Bosons with three-body repulsion on the checkerboard lattice at filling 1

Each site of the infinite checkerboard lattice (a square lattice with both diagonals in every second square) holds any number of bosons, n = b†b. A site has 4 square bonds and 2 diagonal bonds.
H = −Σ_square K_ij − Σ_diagonal K_ij + Σ u_i, with K_ij = b_i†b_j + h.c. and u = (10/3)n(n − 1)(n − 2).
Bound e, the lowest energy per site at mean density ⟨n⟩ = 1.

Bounds and percentage ranges are rounded outwards (lower ends down, upper ends up), and the tail's coefficients down. Gaps and other percentages come from the printed numbers.

Anderson's bound writes H as a sum of overlapping cluster Hamiltonians h, each at least its lowest level. A chemical potential handles the density: replacing u by v = u + 3.1n shifts e by 3.1. Each h conserves N = Σ n, so small N can be diagonalized (levels at or near the minimum are rounded down, to certified floors). For the tail of large N, h is bounded by a sum of one-site floors, since ±K_ij ≤ n_i + n_j.
A square bond has h = −K₁₂ + (1/6)(v₁ + v₂). On |1, 1⟩, |2, 0⟩ (symmetrized) it is [31/30, −2; −2, 31/30]. For N = 0…4 the lowest levels are 0, −0.483, −0.9667, −0.963, −0.185. For whole n the floor is (5/9)n³ − (5/3)n² + (113/180)n ≥ 3n − 427/60 on each end, so h ≥ 3N − 427/30, which is at least 0.7666 from N = 5 on.
A diagonal bond has the same h as a square bond.
So e ≥ −3.1 + 2 × (−0.9667) − 0.9667 ≥ −6.001.

For the star of bonds around a site, let h be 0.54u + 1.82n at the centre, plus the mean of 0.31u + 1.33n − 2K over its 4 square neighbours, plus the mean of 0.15u + 0.67n − K over its 2 diagonal neighbours. For N = 0…10 the lowest levels are 0, −0.356, −0.712, −1.004, −1.224, −1.373, −1.451, −1.458, −1.39, −1.239, −0.994, and none is below −0.634 from there to N = 16. For whole n the floor is 1.8n³ − 5.4n² + 2.42n ≥ n − 4.36 on the centre, (31/120)n³ − 0.775n² + 0.34916n ≥ n − 2.3351 on each of 4 tips and 0.25n³ − 0.75n² + 0.335n ≥ n − 2.33 on each of 2 tips, so h ≥ N − 18.3604, which is at least −1.3604 from N = 17 on. The stars add up to H with u replaced by u + 3.82n, so e ≥ −3.82 − 1.458 ≥ −5.278.

Trial states bound e from above. The best Gutzwiller product of one-site states that was found has probabilities P(0), P(1), … ≈ 0.284, 0.452, 0.245, 0.019, <0.001, … with |⟨b⟩| = 0.95. From its unrounded amplitudes, on-site energy 0.3968 and hopping −5.4266 give e ≤ −5.029. Products of clusters of 2 sites, holding 1/4 of the square bonds, give −5.038. Those of 3 sites, holding 1/3 of the square bonds and 1/3 of the diagonal bonds, give −5.050. Those of 4 sites, holding 1/2 of the square bonds and 1/2 of the diagonal bonds, give −5.065.

In the table, a cluster's bonds first have equal weights within a class, each with its share of its ends. Then each u, n and bond gets its own weight. The chemical potential is optimized for every entry. Sectors up to the listed N (lower for a row's smaller clusters) are certified one by one, on symmetric states, which hold the lowest level by Perron–Frobenius. A star's rim is the bonds among its tips. A 4-clique is four mutually bonded sites. Gaps from the reweighted bounds to −5.065 are relative to T = 5.44, the size of the hopping energy in the cluster product.
clusters | sites | N ≤ | states in the largest sector | e ≥ (equal) | e ≥ (reweighted) | gap | seconds
bonds | 2, 2 | 24 | 13 | −6.001 | −6.001 | 17% | 0.2
triangles | 3 | 8 | 25 | −5.623 | −5.623 | 10% | 0.09
4-rings + diagonal bonds | 4, 2 | 10 | 47 | −5.662 | −5.603 | 9.9% | 0.1
4-cliques | 4 | 10 | 47 | −5.466 | −5.466 | 7.4% | 0.07
stars | 7 | 17 | 5104 | −5.279 | −5.278 | 3.9% | 2
stars with their rims | 7 | 17 | 16597 | −5.316 | −5.278 | 3.9% | 8

Once averaged over the lattice's symmetries, a state has the same ⟨n⟩, ⟨u⟩ and ⟨K⟩ throughout each class, and reweighting exploits that. The optimum of the equally weighted stars with their rims has these uncertified averages:
part | averages | its best share of the class's u or K
α: 1 site of degree 6 | ⟨n⟩ = 1.00, ⟨u⟩ = 0.329 | 0.52
β: 4 sites of degree 3 | ⟨n⟩ = 1.00, ⟨u⟩ = 0.283 | 0.32
γ: 2 sites of degree 3 | ⟨n⟩ = 1.00, ⟨u⟩ = 0.283 | 0.16
4 square bonds α–β | ⟨K⟩ = 1.84 | 0.96
2 diagonal bonds α–γ | ⟨K⟩ = 1.84 | 0.96
2 diagonal bonds β–β | ⟨K⟩ = 1.90 | 0.04
4 square bonds β–γ | ⟨K⟩ = 1.90 | 0.04
After reweighting, ⟨u⟩ = 0.313 on sites, ⟨K⟩ = 1.86 on square bonds and ⟨K⟩ = 1.86 on diagonal bonds. Leaving the weights of n, of u or of the bonds unoptimized gives −5.304, −5.303 or −5.316. With all weights free, also making equivalent sites agree on every P(n) up to n = 4 gives −5.277. At the reweighted optimum (−5.278) the 7-site cluster has N = 7, and P(n) ≈ 0.276, 0.464, 0.245, 0.015, <0.001, … on a site of degree 6, against 0.281, 0.456, 0.245, 0.018, <0.001, … in the cluster product. Thus −5.277 ≤ e ≤ −5.065, and the Gutzwiller bound is too high by 0.66% to 4.6% of T.

With the hopping scaled by s, using reweighted stars:
s | e ≥ | Gutzwiller e ≤ | its largest |⟨b⟩|
1/4 | −1.232 | −1.149 | 0.89
1/2 | −2.538 | −2.388 | 0.92
3/4 | −3.893 | −3.688 | 0.94
5/4 | −6.686 | −6.398 | 0.96
3/2 | −8.108 | −7.787 | 0.97
2 | −10.985 | −10.608 | 0.97
As e is concave in s, the true hopping energy at s = 1 is at least (−10.985 + 5.065)/1 = −5.92 and at most (−5.065 + 1.232)/0.75 < −5.110.